Gap of an Ising-like XXZ ferromagnet on the honeycomb bilayer

Spins ½ sit on the honeycomb bilayer (each site has 3 in-plane bonds and 1 interlayer bond). H sums a term h over the bonds: P + 3Q, where P projects on |↑↑⟩ − |↓↓⟩ and Q on the singlet. Bound the least nonzero level Δ in the limit of large tori.

All bounds are rounded outwards (lower ones down, upper ones up). The percentage width comes from the printed bounds.

In Pauli matrices, h = 1 − XX′ − (1/2)YY′ − (1/2)ZZ′. The two uniform products of |↑⟩ ± |↓⟩ have zero energy, and overlap by 0 per site.

Upper bounds. Call one ground state's spin 0 and the orthogonal spin 1. Then h gives 01 the energy 2, with amplitude −1 for 01 ↔ 10. Waves of a few flips become orthogonal to both ground states on large tori. One flip spread evenly over all sites costs 4 × 1 = 4.

Lower bounds come from H² ≥ γH. In H², products of disjoint bonds are ≥ 0, and adjacent ones obey {h,h′} ≥ −c(h + h′), with c set by the worse parity sector of three spins:
on ↑↑↑, ↓↓↑, ↓↑↓, ↑↓↓: h + h′ = [[2,−1,0,−1], [−1,4,−3,0], [0,−3,6,−3], [−1,0,−3,4]]/2, {h,h′} = [[1,−2,3,−2], [−2,3,−6,5], [3,−6,9,−6], [−2,5,−6,3]]/2, c = 1/2
Also h ≤ h² ≤ 3h. So each bond is left with γ = 1 − 6 × 1/2 ≈ −2.0, which proves nothing.

Knabe's argument squares the star of bonds at each site, which counts each adjacent pair once and each h² twice. The star of 4 has gap 5 − √13 ≥ 1.394. Then each bond is left with γ = 1.394 + 1.394 − 3 ≈ −0.21, which proves nothing.
The squares of bonds have gap 2. Square each instead, correct the count of h², and pay c for the adjacent pairs left over. Then the in-plane bonds, which tie with the others, are left with γ = 1 × 2 − 4 × 1/2 = 0, which proves nothing.

A semidefinite program instead splits H² − γH, sharing out its nearby products and each P and Q among clusters so that every cluster's operator is ≥ 0:
clusters added | shapes so far | unknown weights | Δ ≥ | seconds
three connected sites | 2 | 6 | fails (≈ −0.50) | 0.02
a site with its neighbours and all their mutual bonds | 3 | 12 | 1.44 | 0.05
loops of 4 and 6 sites | 5 | 24 | 3.99999 | 0.1

So 3.99999 ≤ Δ ≤ 4, a width of under 0.001% of the upper bound.